Quantum Max Cut on a graph with 7 vertices and 11 edges

On 7 qubits, hᵢⱼ = (1 − SWAPᵢⱼ)/2 projects on a singlet. Bound the top eigenvalue λ of Σ hᵢⱼ over the 11 edges 1–2, 1–6, 2–3, 2–7, 3–4, 3–6, 4–5, 4–7, 5–6, 5–7, 6–7.

Bounds are rounded outwards (lower ones down, upper ones up). Percentages come from the printed bounds, and the share of λ that the matching achieves is rounded down.

Any state's score bounds λ from below. A maximum cut, {1,3,5,7} | {2,4,6}, misses 5–7, and scores 10/2 as a product state. Singlets on the matching 2–7, 3–6, 4–5 leave 1/4 on the other edges, and score 3 + 8/4 = 5.

From above, a star of d edges has Σh ≤ (d+1)/2, so the positive parts of 2⟨h⟩ − 1 form a fractional matching. Its dual, yᵢ + yⱼ ≥ 1 with y = 1/2 on every vertex, gives λ ≤ (11 + 3.5)/2 = 7.25.

Squares of Hermitian operators are nonnegative, and expand by h² = h and {hᵢⱼ, hᵢₖ} = (hᵢⱼ + hᵢₖ − hⱼₖ)/2.
  (9 − 5(h₁₂ + h₂₇) − 3h₂₃)² = 81 − 45(h₁₂ + h₂₇) − 30h₂₃ − 7.5(h₁₃ + h₃₇) − 12.5h₁₇, weight 19
  (5 − 2(h₂₃ + h₃₆) − 3h₃₄)² = 25 − 11(h₂₃ + h₃₆) − 15h₃₄ − 3(h₂₄ + h₄₆) − 2h₂₆, weight 26
  (6 − 4h₃₄ − 3(h₄₅ + h₄₇))² = 36 − 20h₃₄ − 16.5(h₄₅ + h₄₇) − 6(h₃₅ + h₃₇) − 4.5h₅₇, weight 23
  (10 − 5h₁₆ − 3h₃₆ − 4(h₅₆ + h₆₇))² = 100 − 47.5h₁₆ − 31.5h₃₆ − 40(h₅₆ + h₆₇) − 7.5h₁₃ − 10(h₁₅ + h₁₇) − 6(h₃₅ + h₃₇) − 8h₅₇, weight 18
  (3 − 2(h₄₅ + h₄₇ + h₅₇))² = 9 − 6(h₄₅ + h₄₇ + h₅₇), weight 79
  (3 − 2(h₅₆ + h₅₇ + h₆₇))² = 9 − 6(h₅₆ + h₅₇ + h₆₇), weight 22
The weighted sum is ≥ 0, with constant 19×81 + 26×25 + 23×36 + 18×100 + 79×9 + 22×9 = 5726. Dropping non-edges, each coefficient of −h should reach 854:
  1–2: 19×45 = 855
  1–6: 18×47.5 = 855
  2–3: 19×30 + 26×11 = 856
  2–7: 19×45 = 855
  3–4: 26×15 + 23×20 = 850, short by 4
  3–6: 26×11 + 18×31.5 = 853, short by 1
  4–5: 23×16.5 + 79×6 = 853.5, short by 0.5
  4–7: 23×16.5 + 79×6 = 853.5, short by 0.5
  5–6: 18×40 + 22×6 = 852, short by 2
  5–7: 23×4.5 + 18×8 + 79×6 + 22×6 = 853.5, short by 0.5
  6–7: 18×40 + 22×6 = 852, short by 2
Since h ≤ 1, λ ≤ (5726 + 10.5)/854 < 6.7173.

Diagonalization certifies 6.43966 ≤ λ ≤ 6.43967. Measured from the lower end, the stars are 13% off and these squares 4.3%. At level k of a hierarchy, a semidefinite program finds the best sum of squares of degree-k polynomials in Paulis or swaps:
  Pauli level 1 (21 moments): λ ≤ 9.5001, 48% off
  swap level 1 (126 moments): λ ≤ 6.4579, 0.28% off
  Pauli level 2 (126 moments): λ ≤ 6.4420, 0.036% off
  swap level 2 (231 moments, 2 s): λ ≤ 6.43967, <0.001% off

Uncertified ⟨h⟩ at swap level 1 (in brackets, the top eigenstate): 0.68 (0.68) on 1–2, 0.64 (0.64) on 1–6, 0.63 (0.62) on 2–3, 0.68 (0.68) on 2–7, 0.68 (0.65) on 3–4, 0.62 (0.61) on 3–6, 0.65 (0.68) on 4–5, 0.62 (0.63) on 4–7, 0.58 (0.61) on 5–6, 0.08 (0.04) on 5–7, 0.61 (0.61) on 6–7. The relaxation puts 7.518 on the 21 pairs within {1…7}, where a total spin ≥ 1/2 allows (7 − 1)(7 + 3)/8 = 7.5. That constraint alone gives 6.4557, closing 12% of the gap.

Total spin 7/2 scores 0. For each lower total spin S, the top eigenvalue, and its bound from swap level 1 with ⟨hS²⟩ = S(S+1)⟨h⟩ imposed:
  S = 5/2, irrep [6,1], dimension 7 − 1 = 6: 3.093; bound 3.093
  S = 3/2, irrep [5,2], dimension 21 − 7 = 14: 5.201; bound 5.232
  S = 1/2, irrep [4,3], dimension 35 − 21 = 14: 6.440; bound 6.455
Only S = 1/2 has a bound reaching λ.

By the printed squares alone, the matching achieves 5/6.7173 ≥ 74.4% of λ.